Zero-point energy of ⁸⁹Y¹⁹F from local energies

The ¹Σ⁺ state of ⁸⁹Y¹⁹F, not rotating, is modelled in cm⁻¹ on the whole line by

H = −2.757 d²/dx² + V, V = 35610y² + 500y³ + 1800y⁴, y = 1 − e⁻ˣ < 1.

Here x = 1.6(r − 1.944) for a bond length r in Å, and the reduced mass 15.653 u gives the kinetic coefficient K = 2.757. V was fitted to CCSD(T)/def2-TZVPP energies from 1.73 to 2.26 Å (rms error 2 cm⁻¹ about its unrounded minimum) and made to keep a single well outside that range; the rounded numbers define H.

Enclose the lowest eigenvalue E₀, and test the spectroscopic formulas for ⁸⁹Y¹⁹F against it. All claims are about this model, not about experiment.

Bounds, including any figure marked "at least", are rounded outwards (lower ones down, upper ones up). Slacks and percentages come from the printed numbers.

Expanding, V = 35610(x² − 0.986x³ + 0.6128x⁴ + …). Perturbation theory then gives levels Y₀₀ + ωₑ(v + ½) − ωₑxₑ(v + ½)², with ωₑ = 2√(2.757·35610) = 626.663450, ωₑxₑ = 2.490913 and Dunham's constant Y₀₀ = 0.047302.

A Morse curve D(y − η)² has levels (2v + 1)√(KD)(1 − η) − K(v + ½)². With D = 35593 and η = −3.5×10⁻⁵, V minus that curve is about −4.36×10⁻⁵ − 2.492y + 17y² + 500y³ + 1800y⁴, which is at least −0.045 (lowest at y = 0.029). So

E₀ ≥ √(2.757·35593)·1.000035 − 2.757/4 − 0.045 ≥ 312.53.

For A = d/dx + W(y), H = K A†A + U with U = V − KW² + K(1 − y)dW/dy, so E₀ ≥ min U. A linear W repeats the Morse comparison. A term wy² in W would cancel the 500y³ at w ≈ 0.798, and keeps U bounded below for |w| < √(1800/2.757) = 25.6. Take

W = −0.493 + 113.67y + 0.8y²,
U ≈ 312.7181 + 0.02377y − 15.07y² − 1.421y³ + 1798y⁴.

U has minima 312.6854 at y = −0.065 and 312.6877 at y = 0.065, so E₀ ≥ 312.685. That removes 69% of the Morse bound's slack. It is still 0.071 under the best upper bound below, 312.7559367. In an uncertified grid solution the discarded K⟨A†A⟩ accounts for 4.5×10⁻⁵ cm⁻¹, and the rest is the mean of U above the bound.

From above, take φ = exp(−113.21x − 113.7e⁻ˣ). Integrating by parts, 227.4⟨yⁿ⁺¹⟩ = (0.98 − n)⟨yⁿ⟩ + n⟨yⁿ⁻¹⟩, so ⟨y⟩ = 0.004310, ⟨y²⟩ = 0.004397158348, ⟨y³⟩ = 1.8180×10⁻⁵ and ⟨y⁴⟩ = 5.784851×10⁻⁵. The kinetic energy is 2.757·113.21/2, and

E₀ ≤ ⟨H⟩ ≈ 156.0599850 + 156.5828088 + 0.0090899 + 0.1041273, at most 312.756011.

The local energy Hφ/φ ≈ 312.809 − 6.269y − 31.64y² + 500y³ + 1800y⁴ has variance σ² = 0.12991. Also V ≥ 35600y² − 1, which puts E₁ above 932.6. Temple's inequality, E₀ ≥ ⟨H⟩ − σ²/(E₁ − ⟨H⟩), then lowers ⟨H⟩ by 0.12991/(932.6 − 312.756011) ≈ 0.0002096, to E₀ ≥ 312.755801.

Now multiply φ by a polynomial F(y). Any positive ψ gives Barta's bound E₀ ≥ min Hψ/ψ, which is the factorization with W = −ψ′/ψ; a linear program chooses F for it. Temple's bound uses the F of lowest energy (Ritz's). Each slack is the distance below 312.7559367, relative to the anharmonic shift |E₀ − ωₑ/2| = 0.576.

degree ≤ | Barta | slack | Temple | slack | Ritz (upper) | time
0 | 311.53 | 213% | 312.755801 | 0.024% | 312.756011 | 200 ms
2 | 312.56 | 34% | 312.75579 | 0.025% | 312.756009 | 400 ms
4 | 312.667 | 15% | 312.7559354 | 0.00023% | 312.7559370 | 400 ms
6 | 312.7532 | 0.48% | 312.7559366 | 1.7×10⁻⁵% | 312.7559367 | 700 ms
8 | 312.755867 | 0.012% | 312.7559366 | 1.7×10⁻⁵% | 312.7559367 | 1.2 s

Barta's certificate for degree ≤ 6 is F = 1 + 0.003218y + 0.010103y² − 0.2513y³ − 0.911y⁴ − 0.626y⁵ + 0.78y⁶. Its local energy dips to 312.75331 at y = −0.130, 312.75331 at y = −0.011 and 312.75329 at y = 0.099, while φ has an rms width of 0.066 in y. Sturm's theorem shows that neither F nor (H − 312.7532)(Fφ)/φ has a root with y ≤ 1.

Barta's bound passes Temple's for φ alone at degree 8. For ⁸⁹Y¹⁹F the best enclosure is 312.7559366 ≤ E₀ ≤ 312.7559367 cm⁻¹. Hence ωₑ/2 = 313.332 is too high by at least 0.57, ωₑ/2 − ωₑxₑ/4 = 312.7090 is too low by at least 0.046 and ωₑ/2 − ωₑxₑ/4 + Y₀₀ = 312.756299 is too high by at least 0.00036.

Gaps and ratios use the printed bounds unless stated. Intermediate decimals and uncertified values are each rounded from full precision. The final lower bound is the table's at degree 6, and the worked certificates are lower rungs.